25 spin-polarized electrons in a three-dimensional parabolic dot

N = 25 spin-polarized electrons have H = Σ½(pᵢ² + rᵢ²) + ΣV(rᵢⱼ) on ℝ³, in oscillator units, with V = 0.25/r for each of 300 pair distances r. This is Hooke's atom with ω = 16 in atomic units. E is the ground-state energy.

Bounds are rounded outwards (lower ones down, upper ones up), and the constants in the tangent and Onsager bounds in the safe direction; a tiny safety margin can shift even round values. Gaps come from the printed numbers.

Filling shells gives 1 × 1.5 + 3 × 2.5 + 6 × 3.5 + 10 × 4.5 + 5 × 5.5 = 102.5 for V = 0, of which 101 is internal. Keeping fractions x of the internal kinetic energy and y of the trap leaves 101√(xy).

Tangent: convexity in r² gives 1/r ≥ 3/(2 × 3.1) − r²/(2 × 3.1³). Over 300 pairs that uses 25 × 0.25/3.1³ ≤ 0.20980 of the trap, so E ≥ 1.5 + 101√0.79020 + 112.5/3.1, at least 127.57.

Pairs: give them 0.02 of the kinetic energy and 0.23 of the trap, as 0.04p²/25 + 0.23r²/50 + 0.25/r each. Its levels are certified to be at least 0.1298 in odd states. So E ≥ 1.5 + 101√(0.98 × 0.77) + 300 × 0.1298 ≥ 128.17. Giving them everything, as Hall and Post do, yields 97.85.

Onsager: centre a countercharge 25 on the centre of mass, ρ = 0, filling a ball of radius 2.95. Its potential is at least 37.5(1 − ρ²/26.1075)/2.95, and its self-energy is 375/2.95. Spreading each electron in a ball of radius 2.95/∛25 costs at most 0.9∛25/2.95. As field energy is positive, ΣV + 0.24346 × ½Σρᵢ² ≥ 0.25 × (190.677 − 22.302) up to rounding, so E ≥ 1.5 + 101√0.75654 + 42.093, at least 131.44.

From above, average the C(15, 5) determinants of least quanta at internal frequency Ω. By relative quanta q, with 1/r in units of √(Ω/2π):
q | pairs | ⟨1/r⟩ | product
1 | 465/4 | 4/3 | 155.000
3 | 1915/16 | 1 | 119.688
5 | 445/8 | 5/6 | 46.354
7 | 135/16 | 35/48 | 6.152
The sum is 327.194, so the energy is 1.5 + 50.5(Ω + 1/Ω) + 32.633√Ω, and Ω = 0.86 gives E ≤ 133.92.

Relative to the shift 133.92 − 102.5, the gaps are 20% for the tangent, 18% for pairs and 7.9% for Onsager, so 131.44 ≤ E ≤ 133.92.

For other N:
N | free | tangent point | tangent bound | radius | Onsager | Ω | upper
12 | 39 | 2.7 | 45.19 | 2.65 | 45.73 | 0.91 | 46.64
24 | 97 | 3.05 | 120.23 | 2.95 | 123.75 | 0.86 | 126.09
26 | 108 | 3.1 | 134.98 | 3 | 139.22 | 0.86 | 141.83
50 | 255 | 3.5 | 346.12 | 3.35 | 364.15 | 0.81 | 370.30